Extinction rate of a population with one-way infection and gap filling

Each site of an infinite chain is empty (0) or holds a particle (1). Strings of adjacent sites change as follows:
1 → 0 at rate 1
10 → 11 at rate 1
101 → 111 at rate 1
Bound the gap α above the empty state: the supremum of the rates at which the mean particle number decays exponentially from every finite start.

Bounds are rounded outwards (lower ones down, upper ones up). The percentage width comes from the printed bounds.

Let [w] count the occurrences of a pattern w, with * for any site, and let a prime denote the expected rate of change. Empty sites can be eliminated, as in [10] = [1] − [11]. Then
[1]′ = −[11] + [1*1] − [111]
[11]′ = [1] − 3[11] + 3[1*1] − 3[111]

Lower bounds. These equations need not close. It is enough to find a combination F, at least a multiple of the particle number, with F′ ≤ −γF in every finite configuration; then α ≥ γ.
- F = [1] has F′ = −[11] + [1*1] − [111]. On the configurations 1, 11, 101, 111, 1001, 1011, 1101, 1111, −F′/F is 0, 0.50, −0.50, 0.67, 0, 0, 0, 0.75. In general −F′ + F = 2[11] + [001] ≥ 0, which does not show decay.
- F = 50[1] − 19[11] = 31[1] + 19[01] has F′ = −19[1] + 7[11] − 7[1*1] + 7[111]. On the configurations 1, 11, 101, 111, 1001, 1011, 1101, 1111, −F′/F is 0.38, 0.38, 0.45, 0.38, 0.38, 0.44, 0.44, 0.38. In general −F′ − 0.38F = 0.22[11] + 7[101] ≥ 0, so α ≥ 0.38.

Upper bounds. Ending the process once its particles span more than 3 sites only speeds the decay. The shapes 1, 11, 101, 111 then have the generator G = [[−2,1,0,0], [2,−3,0,1], [2,0,−5,2], [0,2,1,−4]]. The vector f = (24, 32, 23, 26) has −Gf = (16, 22, 15, 17) ≤ 0.688f, so α ≤ 0.688. Widths 2, 4, 6, 9, 12 with f optimized give 1.00, 0.535, 0.432, 0.3977, 0.3920 (the last in 4 s).

An F with F′ ≥ −γF likewise gives α ≤ γ. Linear programs over the patterns up to each length, verified in integers, give:
length | α ≥ | α ≤ | seconds
1 | fails (≈ −1.0) | 1.00 | 0.2
2 | 0.381 | 0.439 | 0.2
3 | 0.3887 | 0.416 | 0.2
4 | 0.3903 | 0.405 | 0.3
5 | 0.3907 | 0.3980 | 0.6
6 | 0.3908 | 0.3947 | 0.7
8 | 0.3908 | 0.3920 | 9.7

So 0.3908 ≤ α ≤ 0.3920, a width of 0.31% of the upper bound. Of the lengths tried, 2 is the first to prove exponential extinction.